Casimir bounds for Cu₁₅ as a gyroelongated triangular cupola

All 15 sites are Cu²⁺ (s = 1/2). H = Σ J Sᵢ·Sⱼ over 33 bonds (model values, cm⁻¹):
J = 60 on the path 1–2–…–12, 1–6, 1–7, 1–8, 1–13, 2–8, 2–9, 2–13, 3–9, 3–10, 3–14, 4–10, 4–11, 4–14, 5–11, 5–12, 5–15, 6–12, 6–15, 7–12, 13–14, 13–15, 14–15
Bound E₀, the lowest of its 32,768 energies, by splitting H into solvable pieces.

Bounds are rounded outwards (lower ones down, upper ones up). Gaps, the slack and its shares come from the printed numbers.

If H is a sum of pieces, E₀ is at least the sum of their lowest eigenvalues. S(A) sums the spins on the sites A, so S(A)² = Σ s(s+1) + 2Σ Sᵢ·Sⱼ. Two such spins of sizes a and b, coupled to c (written a ⊗ b → c), have S(A)·S(B) = [c(c+1) − a(a+1) − b(b+1)]/2. Images are under the 6 symmetries generated by (1 2)(3 6)(4 5)(7 9)(10 12)(14 15) and (1 3 5)(2 4 6)(7 9 11)(8 10 12)(13 14 15).

Minimizing each bond, E₀ ≥ −33×60×(1/2)×(1/2 + 1) = −1485. That would need S₁·S(2,6,7,8,13) = −5×0.75 = −3.75, below its minimum −1.75.

A star is a site with some of its neighbours. A linear program shares the couplings among stars:
  30 S₁·S(2,6,7,8,13) ≥ −30×(1/2)×(5/2 + 1) = −52.5 [6 images]
  30 S₇·S(1,6,8,12) ≥ −30×(1/2)×(2 + 1) = −45; likewise S₉·S(2,3,8,10) and S₁₁·S(4,5,10,12)
  30 S₈·S(1,2,7,9) ≥ −30×(1/2)×(2 + 1) = −45; likewise S₁₀·S(3,4,9,11) and S₁₂·S(5,6,7,11)
  30 S₁₃·S(1,2,14,15) ≥ −30×(1/2)×(2 + 1) = −45; likewise S₁₄·S(3,4,13,15) and S₁₅·S(5,6,13,14)
Pairs in several pieces get their full J: 2×30 = 60 on 1–2, 1–6, 1–7, 1–8, 1–13, 7–8, 13–14 (and pairs equivalent by symmetry). So E₀ ≥ −6×52.5 − 3×45 − 3×45 − 3×45 = −720. No weights do better: ⟨Sᵢ·Sⱼ⟩ = −0.25 on 1–2, 1–6, 1–13, 7–8; −0.5 on 1–7, 1–8, 13–14 (and images) obeys all such inequalities at this energy. But it makes S(13,14,15)² = 2.25 + 2×(−3×0.5) = −0.75, below its minimum 0.75.

Adding triangles:
  60 S₈·S(1,2,7,9) ≥ −60×(1/2)×(2 + 1) = −90; likewise S₁₀·S(3,4,9,11) and S₁₂·S(5,6,7,11)
  30 S(1,2,13)² ≥ 30×(1/2)×(3/2) = 22.5; likewise S(3,4,14)² and S(5,6,15)²
  30 S(1,6,7)² ≥ 30×(1/2)×(3/2) = 22.5; likewise S(2,3,9)² and S(4,5,11)²
  30 S(13,14,15)² ≥ 30×(1/2)×(3/2) = 22.5
Subtract the squares' s(s+1) terms, 630×0.75 = 472.5. So E₀ ≥ −3×90 + 3×22.5 + 3×22.5 + 22.5 − 472.5 = −585. Bicliques such as S(1,2)·S(8,13) gain nothing.

Any state's mean energy bounds E₀ from above. A collinear state with 3, 5, 6, 8, 10, 13 down frustrates 1–2, 1–7, 2–9, 3–10, 4–11, 4–14, 5–6, 7–12, 11–12, 14–15 and gives −23×15 + 10×15 = −195. In a coupled state Sᵢ acts as gᵢS(A) (projection theorem), with g = 1 at first. Joining A to B adds the energy K times the product S(A)·S(B), where K = Σ J gᵢgⱼ over the bonds between them:
  Align S(1,7) to 1: g = 1/2, inner bonds 60×0.25 = 15.
  Align S(2,10) to 1: g = 1/2.
  Align S(3,13) to 1: g = 1/2.
  Align S(4,12) to 1: g = 1/2.
  Align S(6,8) to 1: g = 1/2.
  S(4,12) with S₁₁, 1 ⊗ 1/2 → 1/2: product (0.75 − 2 − 0.75)/2 = −1, K = 2×60×(1/2) = 60, energy −60; g scales by (2 − 1)/0.75 = 4/3 and −1/3.
  S(4,11,12) with S₁₅, 1/2 ⊗ 1/2 → 1: product (2 − 0.75 − 0.75)/2 = 0.25, K = 0, energy 0; g scales by 1/2 and 1/2.
  S(2,10) with S₉, 1 ⊗ 1/2 → 1/2: product (0.75 − 2 − 0.75)/2 = −1, K = 2×60×(1/2) = 60, energy −60; g scales by (2 − 1)/0.75 = 4/3 and −1/3.
  S(4,11,12,15) with S₅, 1 ⊗ 1/2 → 1/2: product (0.75 − 2 − 0.75)/2 = −1, K = 2×60×(1/3) + 60×(−1/6) + 60×(1/2) = 60, energy −60; g scales by (2 − 1)/0.75 = 4/3 and −1/3.
  S(2,9,10) with S(3,13), 1/2 ⊗ 1 → 1/2: product (0.75 − 0.75 − 2)/2 = −1, K = 3×60×(1/2)×(2/3) + 60×(−1/3)×(1/2) = 50, energy −50; g scales by (0.75 − 1)/0.75 = −1/3 and 4/3.
  S(2,3,9,10,13) with S(4,5,11,12,15), 1/2 ⊗ 1/2 → 1: product (2 − 0.75 − 0.75)/2 = 0.25, K = 60×(4/9)×(2/3) + 60×(−2/9)×(4/9) + 60×(−2/9)×(−2/9) + 60×(2/3)×(2/3) = 1120/27, energy 280/27; g scales by 1/2 and 1/2.
  S(1,7) with S(6,8), 1 ⊗ 1 → 0: product (0 − 2 − 2)/2 = −2, K = 4×60×(1/2)×(1/2) = 60, energy −120.
  S(2,3,4,5,9…13,15) with S₁₄, 1 ⊗ 1/2 → 1/2: product (0.75 − 2 − 0.75)/2 = −1, K = 3×60×(1/3) + 60×(2/9) = 220/3, energy −220/3.
So E₀ ≤ 15 − 3×60 − 50 + 280/27 − 120 − 220/3 = −10745/27, with S = 1/2 carried by S(2,3,4,5,9…15).

method | certified E₀ | relative gap to −437.40
33 bonds | ≥ −1485.00 | 240%
+ 255 stars | ≥ −720.00 | 65%
+ 16 triangles | ≥ −585.00 | 34%
+ 18 bicliques | ≥ −585.00 | 34%
+ mixtures of S(A)², S(B)², S(A)·S(B) on pairs, ≤ 6 connected sites, stars or bicliques (0.2 s) | ≥ −530.66 | 21%
SDP, ⟨O†O⟩ ≥ 0 for O linear in the spins (22 moments, <0.1 s) | ≥ −772.41 | 77%
SDP, O quadratic (736 moments, 0.7 s) | ≥ −473.71 | 8.3%
collinear | ≤ −195.00 | 55%
coupled | ≤ −397.96 | 9.0%
matrix-product state (70 multiplets kept, S = 1/2, 1 s) | ≤ −437.40 | 0

Uncertified ⟨Sᵢ·Sⱼ⟩, averaged over images, in the matrix-product state (coupled state in brackets): −0.016 (0.025) on 1–2, −0.497 (−0.389) on 1–6, −0.048 (−0.153) on 1–7, −0.152 (−0.199) on 1–8, −0.277 (−0.231) on 1–13, −0.385 (−0.248) on 7–8, −0.195 (−0.185) on 13–14. The last split's slack, −437.4 + 585 = 147.6, divides among its pieces by how far their means in that state (from unrounded correlations) exceed their minima:
piece | mean | minimum | share with images
60 S₈·S(1,2,7,9) | −64.4 | −90 | 52%
30 S(1,2,13)² | 33.4 | 22.5 | 22%
30 S(1,6,7)² | 32.0 | 22.5 | 19%
30 S(13,14,15)² | 32.4 | 22.5 | 7%